Charge transfer with four strictly correlated electrons on 9 sites of a simple cubic lattice

A finite lattice model has four electrons, at most one per site. The sites are A (0,0,0), B (0,1,0), C (0,2,0), D (3,0,0), E (3,1,0), F (2,0,1), G (2,1,1), H (3,1,1), J (4,1,1). The Coulomb pair energy 60/r is rounded to w = 60, 42, 35, 30, 27, 24, 20, 19, 18, 17, 15, 14 at squared distances r² = 1, 2, 3, 4, 5, 6, 9, 10, 11, 13, 17, 18. For 0 ≤ x ≤ 0.6 the mean occupations are ρ = A 0.3, B 0.4, C 1 − x, D 0.3, E 0.6 − x, F 0.3, G 0.3 + x, H 0.4, J 0.4 + x. A plan is a mixture of configurations (lists of occupied sites) with these means, and V(x) is the least mean repulsion of any plan.

The pair energies are
   B  C  D  E  F  G  H  J
A 60 30 20 19 27 24 18 14
B    60 19 20 24 27 19 15
C       17 19 20 24 18 14
D          60 42 35 42 35
E             35 42 60 42
F                60 42 27
G                   60 30
H                      60

Lower bounds. For a potential u on the sites, let c be the least of repulsion minus summed u over the 126 configurations. Averaging over a plan gives V(x) ≥ c + Σ u_i ρ_i(x), a line of slope u_G + u_J − u_C − u_E. Each u below is optimal at the stated x, and a configuration that attains c is in brackets.
1. At x = 0, u = (0, 32, 27, 14, 35, 22, 36, 42, 13) has c = 158 − 98 = 60 (ACEG) and Σuρ = 104.4 − 13x, so V ≥ 164.4 − 13x.
2. At x = 0.6, u = (1, 6, 0, 20, 35, 40, 64, 70, 32) has c = 174 − 135 = 39 (ACGH) and Σuρ = 101.7 + 61x, so V ≥ 140.7 + 61x.
3. Lines 1 and 2 cross at x ≈ 0.32, where u = (0, 28, 22, 19, 34, 29, 48, 64, 26) has c = 145 − 105 = 40 (ACDH) and Σuρ = 118.4 + 18x, so V ≥ 158.4 + 18x.
4. Lines 1 and 3 cross at x ≈ 0.19, where u = (0, 30, 25, 19, 35, 27, 41, 44, 13) has c = 145 − 88 = 57 (ACDH) and Σuρ = 106.9 − 6x, so V ≥ 163.9 − 6x.
5. Lines 2 and 3 cross at x ≈ 0.41, where u = (1, 6, 0, 20, 35, 40, 59, 65, 27) has c = 155 − 106 = 49 (ACFH) and Σuρ = 96.2 + 51x, so V ≥ 145.2 + 51x.
6. Lines 1 and 4 cross at x ≈ 0.07, where u = (0, 30, 25, 16, 35, 24, 38, 44, 13) has c = 145 − 85 = 60 (ACDH) and Σuρ = 104.2 − 9x, so V ≥ 164.2 − 9x.
7. Lines 3 and 4 cross at x ≈ 0.23, where u = (0, 28, 23, 19, 35, 29, 43, 59, 26) has c = 145 − 101 = 44 (ACDH) and Σuρ = 116.5 + 11x, so V ≥ 160.5 + 11x.

Upper bounds. At both ends, and wherever the highest line changes, a plan attains it:
x = 0: 0.3 BCDH + 0.3 CEFJ + 0.2 ACEG + 0.1 ACGJ + 0.1 BCEH costs 0.3·175 + 0.3·157 + 0.2·158 + 0.1·136 + 0.1·196 = 164.4.
Lines 1 and 6, x = 0.2/4 = 0.05: 0.3 BCDH + 0.25 CEFJ + 0.15 ACEG + 0.1 ACGJ + 0.05 ACEH + 0.05 BCFH + 0.05 BEGJ + 0.05 CEGJ costs 0.3·175 + 0.25·157 + 0.15·158 + 0.1·136 + 0.05·164 + 0.05·183 + 0.05·176 + 0.05·171 = 163.75.
Lines 6 and 4, x = 0.3/3 = 0.1: 0.2 BCDH + 0.2 CEFJ + 0.1 ACDH + 0.1 ACEG + 0.1 ACGJ + 0.1 BCFH + 0.1 BEGJ + 0.1 CEGJ costs 0.2·175 + 0.2·157 + 0.1·145 + 0.1·158 + 0.1·136 + 0.1·183 + 0.1·176 + 0.1·171 = 163.3.
Lines 4 and 7, x = 3.4/17 = 0.2: 0.2 ACDH + 0.2 BCFH + 0.2 BEGJ + 0.1 ACGJ + 0.1 CDGJ + 0.1 CEFJ + 0.1 CEGJ costs 0.2·145 + 0.2·183 + 0.2·176 + 0.1·136 + 0.1·155 + 0.1·157 + 0.1·171 = 162.7.
Lines 7 and 3, x = 2.1/7 = 0.3: 0.3 BEGJ + 0.2 CDGJ + 0.1 ACDH + 0.1 ACFH + 0.1 ACGJ + 0.1 BCFH + 0.1 CFHJ costs 0.3·176 + 0.2·155 + 0.1·145 + 0.1·155 + 0.1·136 + 0.1·183 + 0.1·181 = 163.8.
Lines 3 and 5, x = 13.2/33 = 0.4: 0.3 CDGJ + 0.2 BEGJ + 0.2 BFHJ + 0.1 ACFH + 0.1 ACGH + 0.1 ACGJ costs 0.3·155 + 0.2·176 + 0.2·187 + 0.1·155 + 0.1·174 + 0.1·136 = 165.6.
Lines 5 and 2, x = 4.5/10 = 0.45: 0.25 BFHJ + 0.25 CDGJ + 0.15 ACGH + 0.1 ACGJ + 0.1 BEGJ + 0.05 AEGJ + 0.05 BDGJ + 0.05 CFGJ costs 0.25·187 + 0.25·155 + 0.15·174 + 0.1·136 + 0.1·176 + 0.05·171 + 0.05·161 + 0.05·175 = 168.15.
x = 0.6: 0.2 AGHJ + 0.2 BDGJ + 0.2 CFGJ + 0.1 ACGJ + 0.1 BFHJ + 0.1 BGHJ + 0.1 CDGJ costs 0.2·206 + 0.2·161 + 0.2·175 + 0.1·136 + 0.1·187 + 0.1·211 + 0.1·155 = 177.3.
Mixing neighbouring plans attains it in between, so V is exact throughout. Its greatest sag below its end-to-end chord is 7.4, and relative to that the largest gap was 53% with 2 lines, 12% with 3 and 6.7% with 4 to 6.

At a kink two potentials are optimal, so their difference stops a combination of counts n from fluctuating:
x | slope | in every optimal plan
0.05 | −13 → −9 | 2n(BC) + n(AEJ) = 4
0.1 | −9 → −6 | n(DFG) = 1
0.2 | −6 → 11 | 15n(H) + 13n(J) + 2n(FG) − 2n(BC) = 13, and also n(HJ) = 1
0.3 | 11 → 18 | 5n(GH) − n(CE) = 4
0.4 | 18 → 51 | 10n(FG) − 23n(BC) = −13
0.45 | 51 → 61 | n(GHJ) = 2
For any bias b between 18 and 51, V(x) − bx is least at x = 0.4.